¹²C in the p3/2–p1/2 shell model with pairing and quadrupole forces, spin 2

¹²C is modelled as four protons and four neutrons outside an inert ⁴He core, in the finite basis of the orbits 0p3/2 and 0p1/2 at ε = 0 and 3 MeV. They interact only through isovector pairing of time-reversed states, with G = 1.5 MeV (so that a J = 0 pair in one orbit gains (j + ½)G), and the force −1.5 MeV·(r₁r₂/b²)² P₂(cos θ₁₂) between distinct nucleons, for oscillator orbitals of length b. Bound E, the lowest of the 17 levels with spin I = 2.

After allowing for any numerical error, bounds are rounded outwards (lower ones down, upper ones up). Gaps come from the printed numbers, and each set of other percentages is rounded to sum to 100%, counting any unlisted rest.

Diagonal elements of the interaction V, in MeV:
p3/2–p3/2, J = 0…3: −4.88, −0.38, 1.13, −0.38
p3/2–p1/2, J = 1, 2: −1.88, −0.38 (T = 0) and 1.88, 0.38 (T = 1)
p1/2–p1/2, J = 0, 1: −1.50, 0
Between J = 0 pairs in p3/2, p1/2, V ≈ [−4.88, −4.77; −4.77, −1.50].

Average over all determinants of protons (p3/2)⁴, neutrons (p3/2)⁴. Pair counts times means of the unrounded V, isospin 0 then 1, are 10·(−0.375) + 18·0.125 for p3/2–p3/2. With Σε = 0, this centroid, taken without regard to spin, is −1.50.

H is the sum over 28 pairs of V + (ε₁ + ε₂)/7, whose lowest eigenvalues, with their (J, T), are at least −7.980 (0, 1), −3.474 (1, 0), −0.376 (3, 0) and −0.109 (2, 1). So E ≥ 28·(−7.980) ≥ −223.44. By Yang's bound one pair state holds at most 8·6/(2·12) = 2 pairs, so filling the multiplets gives E ≥ 6·(−7.980) + 6·(−3.474) + 14·(−0.376) + 2·(−0.109) ≥ −74.21.

Minimizing ⟨H⟩ over two-body density matrices that obey necessary conditions gives a lower bound. Coupled to good angular momentum, the matrix has 15 entries, with ⟨I²⟩ = 6 (which fixes the spin only on average). D, Q and G require ⟨O†O⟩ ≥ 0 for O = aa, a†a† and a†a, and T1 and T2 require ⟨O†O + OO†⟩ ≥ 0 for a†a†a† and a†a†a, in blocks labelled by the rank and isospin of O. Where a row's optimum clearly violates a block not yet imposed, one is named.
conditions | blocks, largest size | E ≥ | gap | violated eigenvalue | time
D | 6, 3 | −124.41 | 3052% | G(1, 0): −3.3 | 10 ms
DQ | 12, 3 | −18.58 | 338% | G(1, 0): −0.76 | 10 ms
DG | 14, 4 | −10.94 | 142% | Q(1, 0): −0.10 | 20 ms
DQG | 20, 4 | −9.68 | 110% | T2(3/2, 1/2): −0.13 | 20 ms
+T1 | 27, 5 | −9.68 | 110% | T2(3/2, 1/2): −0.13 | 30 ms
+T2 | 36, 17 | −6.75 | 35% | – | 70 ms
From above, diagonalization (29 states, 20 ms) gives −5.40. So −6.75 ≤ E ≤ −5.40 MeV, with the lower bound from the +T2 row, whose own certificate isn't printed. Gaps to that upper bound are shares of 3.90 MeV, the trial state's gain below the centroid.

In the trial state, the DQG certificate's squares make up its gap of 4.28 MeV (G 88%, Q 12%). Of its 8 G blocks, these matter most. Listed, from unrounded values, are the lowest eigenvalue at the DQ optimum, the MeV lost if the block is dropped, its squares' value in the trial state, and the main transitions in its leading square.
block | eigenvalue | loss | value | transitions
(1, 0) | −0.76 | 2.1 | 1.59 | 48% p1/2→p3/2, 31% p3/2→p1/2, 12% p3/2→p3/2
(0, 1) | −0.13 | 1.3 | 0.06 | 74% p3/2→p3/2, 26% p1/2→p1/2
(2, 0) | −0.31 | 1.1 | 2.12 | 59% p1/2→p3/2, 41% p3/2→p1/2

The orbits' occupations (uncertified), and the number of pairs in the fullest J = 0 isotriplet:
optimum | p3/2 | p1/2 | pairs
DQ | 5.52 | 2.48 | 4.66
DQG | 5.71 | 2.29 | 3.12
+T1 | 5.71 | 2.29 | 3.12
+T2 | 6.09 | 1.91 | 2.62
diagonalization | 5.87 | 2.13 | 2.27

The lowest level of each of these spins, with the same H, has these two lower bounds and upper bound:
I | DQG | +T2 | E ≤
0 | −13.99 | −12.47 | −12.43
2 | −9.68 | −6.75 | −5.40
4 | 6.07 | 8.04 | 8.06
Above the I = 0 level, I = 2 lies at 5.68 to 7.07 and I = 4 lies at 20.47 to 20.53 MeV. A mixture of the I = 0 and 4 trial states has the same ⟨I²⟩ as I = 2 and an energy of at most −6.28, so no further positivity condition could lift that spin's bound above that energy.